Ranking 4 shapes of H₈⁷⁺

Shape I: Sites 1–8 are fixed at (0,2,0), (1,1,0), (1,1,2), (2,0,2), (2,2,0), (2,2,2), (2,3,1) and (3,2,1), in units of 1.6/√2.
Shape II: Sites 1–8 are fixed at (0,0,1), (0,1,0), (1,0,0), (1,2,0), (2,0,1), (2,2,1), (3,1,1) and (3,2,0), in units of 1.6/√2.
Shape III: Sites 1–8 are fixed at (0,1,1), (1,0,1), (1,1,2), (1,2,1), (2,0,0), (2,1,1), (2,2,2) and (3,1,0), in units of 1.6/√2.
Shape IV: Sites 1–8 are fixed at (0,0,1), (0,1,0), (0,2,1), (1,0,0), (1,2,0), (2,0,1), (2,2,1) and (3,1,1), in units of 1.6/√2.
Each site holds a proton. An electron in ℝ³ has H = −½Δ − Σ Zᵢ/rᵢ in atomic units, Zᵢ being the 8 charges and rᵢ its distances to them. How do I, II, III and IV rank by the ground energy E, and by E + U with the nuclear repulsion U?

Bounds are rounded outwards (lower ones down, upper ones up). Differences and the percentage come from the printed bounds.

First, each one's point group, its repulsion, and the upper bound from an atomic orbital exp(−Zᵢrᵢ) on the best site:
I (C₂): U = 9/1.6 + 4/√5.12 + 10/√7.68 + 2/3.2 + 2/√12.8 + 1/√15.36 is in [12.4403, 12.4404]. Site 5 feels the potential 3/1.6 + 2/2.26 + 1/2.77 + 1/3.2 ≈ 3.43, and gives E ≤ −3.69.
II (Ci): U = 10/1.6 + 4/√5.12 + 8/√7.68 + 2/3.2 + 3/√12.8 + 1/√17.92 is in [12.6042, 12.6043]. Site 3 feels the potential 3/1.6 + 1/2.26 + 2/2.77 + 1/3.2 ≈ 3.35, and gives E ≤ −3.62.
III (C₁): U = 15/1.6 + 2/√5.12 + 8/√7.68 + 2/3.2 + 1/√12.8 is in [14.0501, 14.0502]. Site 6 feels the potential 6/1.6 + 1/2.26 ≈ 4.19, and gives E ≤ −4.27.
IV (Cs): U = 10/1.6 + 5/√5.12 + 8/√7.68 + 2/3.2 + 3/√12.8 is in [12.8099, 12.8100]. Site 2 feels the potential 4/1.6 + 2/2.77 + 1/3.58 ≈ 3.50, and gives E ≤ −3.72.

By Lieb's monotonicity theorem, E can't fall if none of the 28 distances shrinks. No matching of equal nuclei does that for any two of I, II, III and IV.

Write E = −k²/2. Relative to −½Δ + k²/2, each k/rᵢ has the eigenvalue 1/n on the nth shell of Sturmians (hydrogen orbitals with exponent k) about its site. Raising these to 1/(N+1) past shell N can only strengthen the attraction, and dropping them only weaken it, so finite matrices enclose E (Birman–Schwinger). The table has these enclosures, and how many of the 6 pairs they order.
N | I | II | III | IV | by E | by E+U | time
2 | [−5.83, −2.50] | [−5.81, −2.47] | [−5.97, −2.92] | [−5.83, −2.55] | 0 | 0 | 0.2 s
4 | [−4.41, −3.89] | [−4.36, −3.84] | [−4.89, −4.48] | [−4.46, −3.97] | 3 | 3 | 0.2 s
7 | [−4.320, −4.288] | [−4.257, −4.222] | [−4.830, −4.805] | [−4.369, −4.337] | 6 | 6 | 1.7 s

With the best bounds above, the differences in E are IV − III in [0.436, 0.493], I − IV in [0.017, 0.081] and II − I in [0.031, 0.098]. So III < IV < I < II. The widest enclosure is 6.4% of the least difference between III and II, 0.548. Despite a smaller U, I binds the electron better than II. The differences in E + U are II − I in [0.194, 0.262], IV − II in [0.058, 0.126] and III − IV in [0.747, 0.805]. So I < II < IV < III.